36 particles with the Riesz repulsion 1/r⁶ in a periodic 3D cell

36 identical classical particles lie in a periodic cell of volume 36, which is the primitive cell of a bcc lattice. They and their images interact by v(r) = 1/r⁶. Enclose e₀, the least value of the energy per particle e.

Bounds are rounded outwards (lower ones down, upper ones up). Gaps come from the printed bounds.

The edges are 3.603, 3.603, 3.603, and the wave exp(2πik·x) with indices (n₁ n₂ n₃) has k² = q/8.653, where q = n₁² + n₂² + n₃² + n₁n₂ + n₁n₃ + n₂n₃. Take Ewald's split v = s + w with s = ∫ exp(−τr²) τ² dτ/Γ(3) over τ > π, and let a hat denote the Fourier transform. Then e = b + ½ Σ s(r) + ½ Σ m ŵ(k). The first sum is over a particle's partners and images, averaged over particles, and the second over k ≠ 0, with m = |Σ exp(2πik·x)|²/1296. The constant is b = [ŵ(0) − w(0)]/2 = 2.5839. Both sums are nonnegative, so e₀ ≥ 2.58.

A Bravais lattice fits if its reciprocal basis has integer indices with determinant ±36. The best found are:
basis | q | first three r (partners) | ½ Σ s | ½ Σ m ŵ | e, at most
(1 −1 3) (1 −3 −1) (3 1 −1) | 10, 10, 10 | 1.059 (6), 1.201 (2), 1.266 (6) | 0.819 | 0.306 | 3.709
(0 3 0) (3 −1 −3) (1 −3 3) | 9, 10, 10 | 1.04 (4), 1.132 (2), 1.184 (4) | 0.843 | 0.318 | 3.745
(0 3 0) (3 1 −3) (1 −3 3) | 9, 10, 10 | 1.04 (4), 1.059 (2), 1.201 (2) | 0.886 | 0.324 | 3.794
(3 1 −2) (1 −2 3) (1 −4 1) | 9, 9, 11 | 1.038 (2), 1.053 (2), 1.076 (2) | 0.880 | 0.330 | 3.794
The best of 304 numerical descents is lower by 0.007. A particle's nearest partners average 4 at 1.06–1.07, 2 at 1.08, 2 at 1.14, 2 at 1.20 and 2 at 1.27, and its verified energy gives e₀ ≤ 3.702.

Following Delsarte and Yudin, move a function g(x) = Σ g_k cos(2πk·x)/36 from the first sum to the second. Both stay nonnegative if g lies below s summed over images and g_k ≥ −ŵ(k), and the bound rises by [g₀ − g(0)]/2. Linear programs find g, and Taylor bounds on boxes prove the inequality. Gaps are relative to the 1.12 between b and the upper bound. Unused waves have g_k = 0, so their ½ Σ m ŵ is dropped, which is listed for the best trial on the same scale. The relaxed (dual) optimum can give an unused wave an impossible m ≤ −0.002, and the first with k² < 5.5 is named.
q up to | waves | lower bound | gap | dropped | violated | seconds
3 | 42 | 2.738 | 86% | 28% | m(2 0 0) = −0.29 | 0.2
6 | 86 | 3.115 | 52% | 28% | m(3 0 −1) = −0.083 | 0.3
10 | 200 | 3.324 | 34% | 8.6% | m(4 1 −2) = −0.11 | 0.5
21 | 602 | 3.570 | 12% | 0.13% | m(5 1 −3) = −0.096 | 1.0
31 | 1054 | 3.582 | 11% | under 0.1% | m(7 0 −3) = −0.010 | 3.7
42 | 1600 | 3.582 | 11% | under 0.1% | m(7 0 −1) = −0.078 | 5.7
So 3.582 ≤ e₀ ≤ 3.702.

Some waves of the best certificate, with m averaged over those related by symmetry (uncertified; 0 means zero within the solvers' tolerance):
indices | number | q | k | ŵ | ŵ + g_k | m, relaxed | m, trial
(1 0 0) | 12 | 1 | 0.340 | 5.13 | 7.58 | 0 | 0
(1 1 −1) | 6 | 2 | 0.481 | 2.91 | 4.42 | 0 | 0
(2 0 −1) | 24 | 3 | 0.589 | 1.73 | 2.58 | 0 | 0
(2 0 0) | 12 | 4 | 0.680 | 1.06 | 1.50 | 0 | 0
(2 1 −1) | 24 | 5 | 0.760 | 0.657 | 0.814 | 0 | 0
(3 −1 −1) | 8 | 6 | 0.833 | 0.414 | 0.393 | 0 | 0
(3 0 −1) | 48 | 7 | 0.899 | 0.264 | 0.201 | 0 | 0.0017
(2 2 −2) | 6 | 8 | 0.961 | 0.169 | 0.047 | 0 | 0
(3 0 0) | 12 | 9 | 1.020 | 0.109 | 0.030 | 0 | 0.025
(3 1 −2) | 24 | 9 | 1.020 | 0.109 | 0.013 | 0 | 0
(3 1 −1) | 24 | 10 | 1.075 | 0.0710 | 0 | 0.17 | 0.22
(4 −1 −1) | 24 | 11 | 1.127 | 0.0463 | 0 | 0.11 | 0
(4 0 −2) | 24 | 12 | 1.178 | 0.0304 | 0 | 0.082 | 0.23
(3 2 −2) | 24 | 13 | 1.226 | 0.0200 | 0 | 0.10 | 0.026
(4 0 −1) | 48 | 13 | 1.226 | 0.0200 | 0 | 0.055 | 0.013
(4 1 −2) | 48 | 15 | 1.317 | 0.00871 | 0.012 | 0 | 0
(5 1 −3) | 24 | 22 | 1.594 | 0.000513 | 0.0061 | 0 | 0.20
Over all waves, and from unrounded values, the trial's ½ Σ (ŵ + g_k) m is 26% of the gap, with 12% from (5 1 −3), and its pairs' s − g is the rest.

The infinite fcc crystal has e = 3.613. That lies within the enclosure, so no frustration is proved.